A lower bound from overlapping impurity models for perylene in the Hubbard model

The molecule is C₂₀H₁₂, with the SMILES c1cc2cccc3c4cccc5cccc(c(c1)c23)c54. Its 20 carbons, numbered in that order, have one π orbital each, and the 24 bonds are 1–2–…–18, 1–18, 3–19, 7–19, 8–20, 12–20, 16–20 and 17–19. The Hamiltonian is H = −Σ tᵢⱼhᵢⱼ + U Σ nᵢ↑nᵢ↓, where hᵢⱼ = Σσ (c†ᵢσ cⱼσ + h.c.) hops along a bond. The hopping tᵢⱼ is 0.9 on 7–8 and 16–17, and 1 on the other bonds, with U = 2.

We bound E₀, the lowest energy of this finite lattice model with 20 π electrons, by writing H as small impurity models plus free electrons.

Bounds are rounded outwards (lower ones down, upper ones up). Gaps and their percentages come from the printed numbers.

The Hückel levels are ±2.549, ±2.190, ±1.838, ±1.569, ±1.538, ±1.028, ±1 (twice), ±0.966 and ±0.366, so 20 free electrons close a shell below a gap of 0.732. The best determinant found gives −18.086 and a matrix-product state of bond dimension 320 gives E₀ ≤ −19.342. The difference, 1.256, serves as the correlation energy.

Let P be the spin-summed density matrix of free electrons at a temperature τ. For τ = 0.5, the best of seven tried for single atoms, the chemical potential is 0.00 and the occupations, each rounded from its full value, are 1.99, 1.98, 1.95, 1.92, 1.91, 1.77, 1.76 (×2), 1.75, 1.35, 0.65, 0.25, 0.24 (×2), 0.23, 0.09, 0.08, 0.05, 0.02 and 0.01. In P, atom i is tied to just one other orbital, its bath fᵢ ∝ Σ Pᵢⱼcⱼ over j ≠ i. Since 2n↑n↓ = (n − 1)² + (n − 1), we take from H, for each atom, the two-orbital piece (nᵢ − 1)² − vΣσ(c†ᵢσfᵢσ + h.c.), with fᵢ normalized. What remains has no interaction, and the lowest energies of all the parts add up to a lower bound, although the fᵢ overlap. A piece's lowest energy is 0.5 − √(0.25 + 4v²). Below, fᵢ is row i of 100P, rounded and without its smallest entries, for the first of the equivalent atoms; v is tuned; and the slack is the piece's mean in the symmetry-averaged trial state less its bound.

atoms | fᵢ ∝ | v | energy ≥ | slack
1, 5, 10, 14 | 58c₂ + 58c₁₈ − 15c₁₉ − 7c₄ − 6c₁₆ + 4c₆ + 3c₈ | 0.55 | −0.7084 | 0.045
2, 4, 11, 13 | 58c₁ + 51c₃ − 15c₁₇ − 7c₅ − 3c₇ + 3c₁₅ + 3c₂₀ | 0.4 | −0.4434 | 0.075
3, 12 | 51c₂ + 51c₄ + 47c₁₉ − 15c₆ − 15c₁₈ − 3c₈ − 3c₁₆ | 0.71 | −1.0055 | 0.047
6, 9, 15, 18 | 58c₅ + 53c₇ − 15c₃ − 7c₉ − 5c₁₇ − 5c₂₀ + 4c₁ + 3c₁₁ | 0.41 | −0.4605 | 0.073
7, 8, 16, 17 | 53c₆ + 48c₁₉ + 41c₈ − 15c₄ − 10c₁₆ − 6c₁₀ − 5c₁₈ − 3c₂ − 3c₁₂ + 3c₁₄ | 0.53 | −0.6721 | 0.071
19, 20 | 48c₇ + 48c₁₇ + 47c₃ − 15c₁ − 15c₅ − 10c₂₀ − 5c₉ − 5c₁₅ + 3c₁₁ + 3c₁₃ | 0.58 | −0.7632 | 0.050

The 20 pieces add up to at least −12.675. H's one-body matrix less theirs has eigenvalues e = ±1.3131, ±0.9486, ±0.7303, ±0.4825, ±0.4368, ±0.1032, ±0.0885, ±0.0241, ±0.0037 and ±0.0020, and the remainder is Σ e(n − 1) over those orbitals. With 20 electrons Σ e(n − 1) is at least −8.266, so E₀ ≥ −8.266 − 12.675 = −20.941. The 20 pieces' slacks add up to 1.250, which is 78% of the 1.599 between this and the upper bound. The pieces take so much hopping that the gap at the Fermi level shrinks from 0.732 to almost nothing in the remainder.

With P unrounded, τ sets how far the baths reach. A piece can also be a bond with its baths (orthogonalized to it and each other), any one-body terms and tuned shares of U. Each bound is found and verified in about 0.1 s for atoms and 0.5 s for bonds, and gaps are shares of the correlation energy.

τ | neighbours' share of Σ Pᵢⱼ², i ≠ j | E₀ ≥ from 20 atoms | gap | E₀ ≥ from 24 bonds | gap
0.1 | 86% | −21.907 | 204% | −20.296 | 76%
0.2 | 88% | −21.508 | 172% | −20.213 | 69%
0.3 | 90% | −21.176 | 146% | −20.136 | 63%
0.5 | 95% | −20.932 | 127% | −20.028 | 55%
0.7 | 97% | −21.010 | 133% | −19.994 | 52%
1 | 99% | −21.269 | 153% | −20.070 | 58%
2 | 99.9% | −21.789 | 195% | −20.304 | 77%

At τ = 0.7, the 36 connected triples with their baths (up to six orbitals, 23 s) give E₀ ≥ −19.712, a gap of 29%. Without baths, the bounds and gaps are −28.087 (696%) for atoms, −25.741 (509%) for bonds, −22.852 (279%) for triples and −21.007 (133%) for connected sets of four. At best, −19.712 ≤ E₀ ≤ −19.342. At other U, the best of those temperatures give:

U | best determinant | E₀ ≤ | τ | E₀ ≥ from atoms | gap | τ | E₀ ≥ from bonds | gap
1 | −23.086 | −23.392 | 0.3 | −24.026 | 207% | 0.1 | −23.627 | 77%
4 | −10.887 | −13.254 | 1 | −16.300 | 129% | 1 | −14.417 | 49%
8 | −5.775 | −7.427 | 2 | −10.616 | 193% | 2 | −8.504 | 65%